Inner projections for two particles on a sphere, with Rydberg-dressed repulsion

Two spin-½ fermions on the surface of a sphere in ℝ³ have H = −½(∇₁² + ∇₂²) + V, with V = 5/(1 + r⁶) along the chord r, for unit radius. E is the lowest level of symmetry ¹S, whose states are functions of r alone.

Bounds are rounded outwards (lower ones down, upper ones up). Gaps come from the printed numbers.

Write the state as f(r) times the free state with orbital momenta 0 and 0. On f, H = K + V, and means ⟨…⟩ have the weight r on [0, 2]. Here Krᵏ = ¼k(k + 2) rᵏ − k² rᵏ⁻², so Kr² = −4 + 2r² and Kr³ = −9r + (15/4)r³. Its levels are 0, 2, 6, … ⟨Krᵏ⟩ = 0 and ⟨r⟩ = 4/3 give ⟨r²⟩ = 2, ⟨r³⟩ = 16/5, ⟨r⁴⟩ = 16/3, ⟨r⁵⟩ = 64/7, ⟨r⁶⟩ = 16, ⟨r⁷⟩ = 256/9, ⟨r⁸⟩ = 256/5, ⟨r⁹⟩ = 1024/11, ⟨r¹⁰⟩ = 512/3, ⟨r¹¹⟩ = 4096/13 and ⟨r¹²⟩ = 4096/7.

Schwarz's inequality gives V ≥ |g⟩⟨g|/⟨g²/V⟩ for any g. Choosing g = (K − ε)f makes this weaker repulsion solvable: it lifts as many of K's levels above ε as the quadratic form G = ⟨fg⟩ + ⟨g²/V⟩ has negative directions. Try f = 1, with Kf = 0 and 1/V = (1 + r⁶)/5:
⟨(1 + r⁶)f²⟩ = ⟨1 + r⁶⟩ = 1 + 16 = 17.
So G = (17/5)ε² − ε, negative from 0 to 0.294. Hence E ≥ 0.294.

At ε = 0.766, one level must be lifted:
f = 1 + 3.8r² − 0.59r³
g = −15.966 + 5.31r + 4.6892r² − 1.76056r³
⟨fg⟩ ≈ ⟨−15.966 + 5.31r − 55.9816r² + 27.83738r³ + 14.68606r⁴ − 9.456756r⁵ + 1.03873r⁶⟩ ≈ −23.2860
⟨g²/V⟩ ≈ ⟨50.98263 − 33.91178r − 24.30789r² + 21.2035r³ + 0.6582899r⁴ − 3.302247r⁵ + 51.60255r⁶ − 33.91178r⁷ − 24.30789r⁸ + 21.2035r⁹ + 0.6582899r¹⁰ − 3.302247r¹¹ + 0.6199143r¹²⟩ ≈ 23.2742.
G ≈ −0.0118 < 0, so E ≥ 0.766. Bazley's projection on 1, 2, 4, 8 and 16 of K's eigenfunctions gives 0.294, 0.726, 0.774, 0.78432 and 0.784454740.

Building f from the first n of 1, r², r³, …, with Rayleigh–Ritz in the same, encloses E. Gaps are relative to V's shift of this level, about 0.784.
n | lower | upper | gap | time
2 | 0.726 | 0.788 | 7.9% | 10 ms
3 | 0.766 | 0.788 | 2.8% | 0.18 s
4 | 0.7782 | 0.7847 | 0.83% | 0.099 s
6 | 0.7834 | 0.7845 | 0.14% | 20 ms
8 | 0.78429 | 0.78446 | 0.022% | 30 ms
12 | 0.7844515 | 0.7844548 | 0.00042% | 80 ms
16 | 0.784454702 | 0.784454756 | 6.9×10⁻⁶% | 0.15 s
So, with Bazley's lower bound, 0.784454740 ≤ E ≤ 0.784454756.